Energy bounds for the spin-½ XX chain with period-doubling bonds

An infinite chain has spins Sₙ of length ½ (ħ = 1). A bond of type A adds 0.75 (SˣₙSˣₙ₊₁ + SʸₙSʸₙ₊₁) to H, and one of type B adds SˣₙSˣₙ₊₁ + SʸₙSʸₙ₊₁. The letters are those of the infinite word that A → AB, B → AA generates. Bound the ground-state energy per site, e.

Bounds are rounded outwards (lower ones down, upper ones up). Gaps come from the printed bounds.

The word begins ABAAABABABAAABAAABAAABAB. The letter counts transform by [[1, 2], [1, 0]], with leading eigenvalue 2, so A and B have frequencies 2/3 and 1/3. Counting longer words in the substituted ones gives theirs likewise. Share each term equally among the windows of three spins that hold it. H is the sum of the windows' operators, so e is at least the mean of their lowest levels.

bonds | frequency | operator | lowest level
AA | 1/3 | 0.375 (Sˣ₁Sˣ₂ + Sʸ₁Sʸ₂) + 0.375 (Sˣ₂Sˣ₃ + Sʸ₂Sʸ₃) | −3√2/16 ≈ −0.2652
AB | 1/3 | 0.375 (Sˣ₁Sˣ₂ + Sʸ₁Sʸ₂) + 0.5 (Sˣ₂Sˣ₃ + Sʸ₂Sʸ₃) | −0.3125
BA | 1/3 | 0.5 (Sˣ₁Sˣ₂ + Sʸ₁Sʸ₂) + 0.375 (Sˣ₂Sˣ₃ + Sʸ₂Sʸ₃) | −0.3125

So e ≥ −0.2968.

On five spins equal shares give −0.2870. Shares may depend on the word, if they still add up along the chain. These optimized and rounded ones do better:

bonds | frequency | operator | lowest level
AAAB | 1/6 | 0.1 (Sˣ₁Sˣ₂ + Sʸ₁Sʸ₂) + 0.2 (Sˣ₂Sˣ₃ + Sʸ₂Sʸ₃) + 0.2 (Sˣ₃Sˣ₄ + Sʸ₃Sʸ₄) + 0.1 (Sˣ₄Sˣ₅ + Sʸ₄Sʸ₅) | −0.2
AABA | 1/6 | 0.15 (Sˣ₁Sˣ₂ + Sʸ₁Sʸ₂) + 0.3 (Sˣ₂Sˣ₃ + Sʸ₂Sʸ₃) + 0.4 (Sˣ₃Sˣ₄ + Sʸ₃Sʸ₄) + 0.15 (Sˣ₄Sˣ₅ + Sʸ₄Sʸ₅) | −(3 + √109)/40 ≈ −0.3360
ABAA | 1/6 | 0.15 (Sˣ₁Sˣ₂ + Sʸ₁Sʸ₂) + 0.4 (Sˣ₂Sˣ₃ + Sʸ₂Sʸ₃) + 0.3 (Sˣ₃Sˣ₄ + Sʸ₃Sʸ₄) + 0.15 (Sˣ₄Sˣ₅ + Sʸ₄Sʸ₅) | −(3 + √109)/40 ≈ −0.3360
ABAB | 1/6 | 0.15 (Sˣ₁Sˣ₂ + Sʸ₁Sʸ₂) + 0.35 (Sˣ₂Sˣ₃ + Sʸ₂Sʸ₃) + 0.2 (Sˣ₃Sˣ₄ + Sʸ₃Sʸ₄) + 0.15 (Sˣ₄Sˣ₅ + Sʸ₄Sʸ₅) | −(3 + √74)/40 ≈ −0.2901
BAAA | 1/6 | 0.1 (Sˣ₁Sˣ₂ + Sʸ₁Sʸ₂) + 0.2 (Sˣ₂Sˣ₃ + Sʸ₂Sʸ₃) + 0.25 (Sˣ₃Sˣ₄ + Sʸ₃Sʸ₄) + 0.1 (Sˣ₄Sˣ₅ + Sʸ₄Sʸ₅) | −(2 + 3√5)/40 ≈ −0.2177
BABA | 1/6 | 0.15 (Sˣ₁Sˣ₂ + Sʸ₁Sʸ₂) + 0.25 (Sˣ₂Sˣ₃ + Sʸ₂Sʸ₃) + 0.35 (Sˣ₃Sˣ₄ + Sʸ₃Sʸ₄) + 0.15 (Sˣ₄Sˣ₅ + Sʸ₄Sʸ₅) | −(3 + √83)/40 ≈ −0.3028

So e ≥ −0.2805.

From above, cut the chain into blocks in symmetrized ground states, so that cut bonds average to zero. For example, open blocks have ground energies −0.375 for A, −0.500 for B, −0.839 for AAA, −0.952 for AAB, −0.901 for ABA and −1.068 for BAB. Optimized cuts give e ≤ −0.229 for blocks of up to 2 spins, −0.247 for 4, −0.254 for 6, −0.258 for 8, −0.260 for 10, −0.262 for 12 and −0.263 for 14. With up to six, the main blocks are BAAAB (33% of the spins), BABAB (17%) and AABAA (17%). After 10 substitutions A and B become blocks of 1024 and 1024 spins that tile the chain with the frequencies of A and B. On them, matrix-product states of bond dimension 16 have energies of at most −275.93 and −275.93, so the mean energy over the mean length gives e ≤ −0.2694.

In the optimized lower bounds below, each window may pass to the next any operator on their common spins, which can beat the shares printed above. A gap is the distance to −0.2694, as a fraction of |e| ≈ 0.2694.

spins | words | equal shares | gap | optimized | gap | time
3 | 3 | −0.2968 | 10% | −0.2968 | 10% | 0.07 s
4 | 5 | −0.312 | 16% | −0.2963 | 10% | 0.2 s
5 | 6 | −0.2870 | 6.5% | −0.2801 | 4.0% | 0.3 s
6 | 8 | −0.293 | 8.8% | −0.2801 | 4.0% | 0.9 s
7 | 10 | −0.283 | 5.0% | −0.2750 | 2.1% | 10 s

Hence −0.2750 ≤ e ≤ −0.2694. The lower bound comes from the optimized windows of seven spins in this table, by a separate certificate that is not printed.